A sum of squares for a p-wave superconductor on an open chain of three sites

The c are fermion operators, and n = c†c. The number of particles is free. Enclose the lowest eigenvalue E₀ of
  (a) H = n₁ + n₂ + n₃ + (c₂c₁ + c₃c₂ − c†₁c₂ − c†₂c₃ + h.c.)
  (b) H = 2n₁ + 2n₃ + (c₂c₁ + c₃c₂ − c†₁c₂ − c†₂c₃ + h.c.)
  (c) H = 2n₁ + 2n₂ + 2n₃ + (c₂c₁ + c₃c₂ − 2c†₁c₂ − 2c†₂c₃ + h.c.)

Bounds are rounded outwards (lower ones down, upper ones up). Unless stated otherwise, percentages come from the rounded numbers as printed.

(a) The aim is to write the energy as a constant plus squares A†A, whose means cannot be negative. H is unchanged by complex conjugation. Average the ground state over the group that this generates, and write ≃ between operators that then have equal means. Then H ≃ n₁ + n₂ + n₃ + 2c₂c₁ + 2c₃c₂ − 2c†₁c₂ − 2c†₂c₃. Take
  A₁ = 9c₁ − 6c₃ + 2c†₁ + 8c†₂ + 3c†₃
    A₁†A₁ = 77 + 77n₁ − 64n₂ + 27n₃ + (72c₂c₁ + 39c₃c₁ + 48c₃c₂ − 16c†₁c₂ − 60c†₁c₃ − 24c†₂c₃ + h.c.) ≃ 77 + 77n₁ − 64n₂ + 27n₃ + 144c₂c₁ + 78c₃c₁ + 96c₃c₂ − 32c†₁c₂ − 120c†₁c₃ − 48c†₂c₃
  A₂ = 2c₁ − 4c₂ + 2c₃ + c†₁ − c†₃
    A₂†A₂ = 2 + 3n₁ + 16n₂ + 3n₃ + (4c₂c₁ − 4c₃c₁ + 4c₃c₂ − 8c†₁c₂ + 5c†₁c₃ − 8c†₂c₃ + h.c.) ≃ 2 + 3n₁ + 16n₂ + 3n₃ + 8c₂c₁ − 8c₃c₁ + 8c₃c₂ − 16c†₁c₂ + 10c†₁c₃ − 16c†₂c₃
  A₃ = 5c₃ − c†₁ − 2c†₂
    A₃†A₃ = 5 − n₁ − 4n₂ + 25n₃ + (5c₃c₁ + 10c₃c₂ − 2c†₁c₂ + h.c.) ≃ 5 − n₁ − 4n₂ + 25n₃ + 10c₃c₁ + 20c₃c₂ − 4c†₁c₂
Let W = A₁†A₁ + 12A₂†A₂ + 2A₃†A₃, and compare it with the energy term by term:
operator | coefficient in W | in 120H
c†₁c₂ | −32 + 12·(−16) + 2·(−4) = −232 | −240
c†₂c₃ | −48 + 12·(−16) = −240 | −240
c₂c₁ | 144 + 12·8 = 240 | 240
c₃c₂ | 96 + 12·8 + 2·20 = 232 | 240
n₁ | 77 + 12·3 + 2·(−1) = 111 | 120
n₂ | −64 + 12·16 + 2·(−4) = 120 | 120
n₃ | 27 + 12·3 + 2·25 = 113 | 120
c†₁c₃ | −120 + 12·10 = 0 | 0
c₃c₁ | 78 + 12·(−8) + 2·10 = 2 | 0
1 | 77 + 12·2 + 2·5 = 111 | 0
So 120H ≃ W − 111 + 9n₁ + 7n₃ − 2c₃c₁ + 8c₃c₂ − 8c†₁c₂. As ⟨W⟩ ≥ 0 and products of n's have means in [0, 1] and the other terms in [−½, ½], E₀ ≥ (−111 − 1 − 4 − 4)/120 = −1.

For an upper bound, take the state (unnormalized; a ket lists its sites' occupations, and its own creation operators stand in the order of those sites):
  7|000⟩ − 3|110⟩ − 2|101⟩ − 3|011⟩ on sites 1, 2 and 3, with ⟨c†₁c₂⟩ = ⟨c†₂c₃⟩ = 6/71, ⟨c₂c₁⟩ = ⟨c₃c₂⟩ = −21/71, ⟨n₁⟩ = ⟨n₃⟩ = 13/71, ⟨n₂⟩ = 18/71
This gives −4·(6/71) = −24/71 from the hopping, 4·(−21/71) = −84/71 from the pairing and 2·(13/71) + 18/71 = 44/71 from the site terms. So ⟨H⟩ = −64/71 ≤ −0.9014.

Hence −1 ≤ E₀ ≤ −0.9014, a gap of 6.5% of the energy that the trial state gains by hopping and pairing (1.521). Numerically (uncertified) E₀ ≈ −0.9032, so the lower bound has 98% of the slack. Of the unrounded lower bound's slack in the ground state, in shares rounded to add up, the squares in turn hold 9%, 5%, 5%, and the leftover terms 81%.

(b) Average as before. Then H ≃ 2n₁ + 2n₃ + 2c₂c₁ + 2c₃c₂ − 2c†₁c₂ − 2c†₂c₃. Take
  A₁ = 2c₂ − 5c₃ + 2c†₂ + c†₃
    A₁†A₁ = 5 + 24n₃ + (12c₃c₂ − 12c†₂c₃ + h.c.) ≃ 5 + 24n₃ + 24c₃c₂ − 24c†₂c₃
  A₂ = 5c₁ − 2c₂ + c†₁ + 2c†₂
    A₂†A₂ = 5 + 24n₁ + (12c₂c₁ − 12c†₁c₂ + h.c.) ≃ 5 + 24n₁ + 24c₂c₁ − 24c†₁c₂
Let W = A₁†A₁ + A₂†A₂:
operator | in W | in 12H
c†₁c₂ | −24 | −24
c†₂c₃ | −24 | −24
c₂c₁ | 24 | 24
c₃c₂ | 24 | 24
n₁ | 24 | 24
n₃ | 24 | 24
1 | 5 + 5 = 10 | 0
So 12H ≃ W − 10. As ⟨W⟩ ≥ 0, E₀ ≥ −5/6 ≥ −0.8334.

For an upper bound, take the state:
  2|100⟩ + 5|010⟩ + 2|001⟩ − |111⟩ on sites 1, 2 and 3, with ⟨c†₁c₂⟩ = ⟨c†₂c₃⟩ = 5/17, ⟨c₂c₁⟩ = ⟨c₃c₂⟩ = −1/17, ⟨n₁⟩ = ⟨n₃⟩ = 5/34
This gives −4·(5/17) = −20/17 from the hopping, 4·(−1/17) = −4/17 from the pairing and 4·(5/34) = 10/17 from the site terms. So ⟨H⟩ = −14/17 ≤ −0.8235.

Hence −0.8334 ≤ E₀ ≤ −0.8235, a gap of 0.70% of the energy that the trial state gains by hopping and pairing (1.412). Numerically E₀ ≈ −0.82843, so the lower bound has 50% of the slack. The squares hold 50%, 50%.

(c) Average as before. Then H ≃ 2n₁ + 2n₂ + 2n₃ + 2c₂c₁ + 2c₃c₂ − 4c†₁c₂ − 4c†₂c₃. Take
  A₁ = c₁ + 3c†₁ + 3c†₂ + 3c†₃
    A₁†A₁ = 27 − 8n₁ − 9n₂ − 9n₃ + (3c₂c₁ + 3c₃c₁ − 9c†₁c₂ − 9c†₁c₃ − 9c†₂c₃ + h.c.) ≃ 27 − 8n₁ − 9n₂ − 9n₃ + 6c₂c₁ + 6c₃c₁ − 18c†₁c₂ − 18c†₁c₃ − 18c†₂c₃
  A₂ = c₁ − 9c₂ + 11c₃ − 3c†₂ − 3c†₃
    A₂†A₂ = 18 + n₁ + 72n₂ + 112n₃ − (3c₂c₁ + 3c₃c₁ − 60c₃c₂ + 9c†₁c₂ − 11c†₁c₃ + 108c†₂c₃ + h.c.) ≃ 18 + n₁ + 72n₂ + 112n₃ − 6c₂c₁ − 6c₃c₁ + 120c₃c₂ − 18c†₁c₂ + 22c†₁c₃ − 216c†₂c₃
  A₃ = 8c₁ − 6c₂ + c†₁ + 3c†₂
    A₃†A₃ = 10 + 63n₁ + 27n₂ + (30c₂c₁ − 51c†₁c₂ + h.c.) ≃ 10 + 63n₁ + 27n₂ + 60c₂c₁ − 102c†₁c₂
Let W = A₁†A₁ + A₂†A₂ + 2A₃†A₃:
operator | in W | in 60H
c†₁c₂ | −18 − 18 + 2·(−102) = −240 | −240
c†₂c₃ | −18 − 216 = −234 | −240
c₂c₁ | 6 − 6 + 2·60 = 120 | 120
c₃c₂ | 120 | 120
n₁ | −8 + 1 + 2·63 = 119 | 120
n₂ | −9 + 72 + 2·27 = 117 | 120
n₃ | −9 + 112 = 103 | 120
c₃c₁ | 6 − 6 = 0 | 0
c†₁c₃ | −18 + 22 = 4 | 0
1 | 27 + 18 + 2·10 = 65 | 0
So 60H ≃ W − 65 + n₁ + 3n₂ + 17n₃ − 4c†₁c₃ − 6c†₂c₃. Thus E₀ ≥ (−65 − 2 − 3)/60 = −7/6 ≥ −1.1667.

For an upper bound, take the state:
  3|100⟩ + 4|010⟩ + 3|001⟩ − |111⟩ on sites 1, 2 and 3, with ⟨c†₁c₂⟩ = ⟨c†₂c₃⟩ = 12/35, ⟨c₂c₁⟩ = ⟨c₃c₂⟩ = −3/35, ⟨n₁⟩ = ⟨n₃⟩ = 2/7, ⟨n₂⟩ = 17/35
This gives −8·(12/35) = −96/35 from the hopping, 4·(−3/35) = −12/35 from the pairing and 4·(2/7) + 2·(17/35) = 74/35 from the site terms. So ⟨H⟩ = −34/35 ≤ −0.9714.

Hence −1.1667 ≤ E₀ ≤ −0.9714, a gap of 6.3% of the energy that the trial state gains by hopping and pairing (3.086). Numerically E₀ ≈ −0.9754, so the lower bound has 98% of the slack. The squares hold 8%, 2%, 17%, and the leftover terms 73%.